A waveguide of width 5 with three bulges

x | 0 | 4 | 8 | 10 | 11 | 15 | 17 | 18 | 24 | 30 | 33
ceiling | 5 | 3 | 6 | 3 | 6 | 4 | 5 | 5 | 3 | 6 | 5
floor | 0 | 0 | 0 | 0 | 0 | 0 | 0 | 0 | 0 | 0 | 0

Two hard walls run straight between these heights, and level beyond them. Bound the eigenvalues λₙ of −∇² below the continuum.

Bounds are rounded outwards (lower ones down, upper ones up), and all levels with the potential V are rounded down. Gaps and percentages come from the printed numbers, and those over 300% keep two significant digits.

The continuum's edge is π²/25 = 0.3947842. A cross-section of width w costs at least V = π²/w², so the lowest level of −f″ + Vf is a lower bound. Trial states f(x) times the local transverse ground state instead see W = V + (π²(a² + ab + b²)/3 + (a − b)²/4)/w², where a and b are the floor's and ceiling's slopes. So every level of −f″ + Wf is an upper bound (Born–Huang).

x | w | a, b | Ww²
0 to 4 | 5 to 3 | 0, −1/2 | 13π²/12 + 1/16 = 10.75
4 to 8 | 3 to 6 | 0, 3/4 | 19π²/16 + 9/64 = 11.86
8 to 10 | 6 to 3 | 0, −3/2 | 7π²/4 + 9/16 = 17.83
10 to 11 | 3 to 6 | 0, 3 | 4π² + 9/4 = 41.73
11 to 15 | 6 to 4 | 0, −1/2 | 13π²/12 + 1/16 = 10.75
15 to 17 | 4 to 5 | 0, 1/2 | 13π²/12 + 1/16 = 10.75
17 to 18 | 5 | 0, 0 | π² = 9.870
18 to 24 | 5 to 3 | 0, −1/3 | 28π²/27 + 1/36 = 10.26
24 to 30 | 3 to 6 | 0, 1/2 | 13π²/12 + 1/16 = 10.75
30 to 33 | 6 to 5 | 0, −1/3 | 28π²/27 + 1/36 = 10.26

At the energy edge − κ², the solution that decays on the left starts with f′/f = κ. By Sturm, a level lies lower exactly if f has a node or ends with f′/f < −κ. In unit steps, integrate with each step's least V at κ = 0.15, and with its largest W at κ = 0. The integration carries unrounded values.

to x | w there | least V | f′/f | largest W | f′/f
1 | 9/2 | 0.395 | 0.150 | 0.531 | 0.130
2 | 4 | 0.487 | 0.228 | 0.672 | 0.344
3 | 7/2 | 0.617 | 0.375 | 0.878 | 0.587
4 | 3 | 0.806 | 0.568 | 1.195 | 0.835
5 | 15/4 | 0.702 | 0.572 | 1.318 | 0.941
6 | 9/2 | 0.487 | 0.440 | 0.843 | 0.732
7 | 21/4 | 0.358 | 0.295 | 0.586 | 0.540
8 | 6 | 0.274 | 0.149 | 0.430 | 0.375
9 | 9/2 | 0.274 | 0.041 | 0.881 | 0.600
10 | 3 | 0.487 | 0.146 | 1.982 | 1.190
11 | 6 | 0.274 | 0.039 | 4.636 | 2.042
12 | 11/2 | 0.274 | −0.060 | 0.356 | 0.652
13 | 5 | 0.326 | −0.114 | 0.430 | 0.418
14 | 9/2 | 0.395 | −0.104 | 0.531 | 0.392
15 | 4 | 0.487 | 0.008 | 0.672 | 0.475
16 | 9/2 | 0.487 | 0.118 | 0.672 | 0.508
17 | 5 | 0.395 | 0.126 | 0.531 | 0.430
18 | 5 | 0.395 | 0.132 | 0.395 | 0.301
19 | 14/3 | 0.395 | 0.136 | 0.471 | 0.290
20 | 13/3 | 0.453 | 0.190 | 0.547 | 0.341
21 | 4 | 0.526 | 0.284 | 0.641 | 0.432
22 | 11/3 | 0.617 | 0.404 | 0.763 | 0.549
23 | 10/3 | 0.734 | 0.535 | 0.924 | 0.681
24 | 3 | 0.888 | 0.670 | 1.140 | 0.828
25 | 7/2 | 0.806 | 0.661 | 1.195 | 0.883
26 | 4 | 0.617 | 0.551 | 0.878 | 0.738
27 | 9/2 | 0.487 | 0.432 | 0.672 | 0.592
28 | 5 | 0.395 | 0.318 | 0.531 | 0.461
29 | 11/2 | 0.326 | 0.205 | 0.430 | 0.341
30 | 6 | 0.274 | 0.086 | 0.356 | 0.224
31 | 17/3 | 0.274 | −0.015 | 0.320 | 0.119
32 | 16/3 | 0.307 | −0.082 | 0.361 | 0.076
33 | 5 | 0.347 | −0.118 | 0.411 | 0.085

The first ends above −0.15 with no node, so no level is below 0.3722. The second fails to show binding. These and finer steps give these levels, where with V only the first is a bound:

step | levels with V | with W
1 | 0.3755, 0.38659 | unbound
1/4 | 0.38583 | unbound
1/32 | 0.38852 | 0.3947133

Cutting off a lead 1.5 widths down with a Robin wall of coefficient κ leaves a tail that costs at least its threshold minus κ². So λₙ is at least the smaller of that and the cut region's n-th level, which finite elements bound by Lehmann–Goerisch. The same functions, with tails that decay at the rate κ, give upper bounds. Binding is the edge minus the upper bound.

n | κ | lower | upper | binding/edge | gap/binding
1 | 0.03573 | 0.3935047 | 0.3935064 | 0.32% | 0.13%

Neumann cuts at x = 0 and 33 leave level 2 at or above 0.5285, so exactly one level lies below the edge. Of the binding energy of λ₁, in steps of 1/32, V gives 490%, and W gives 6%.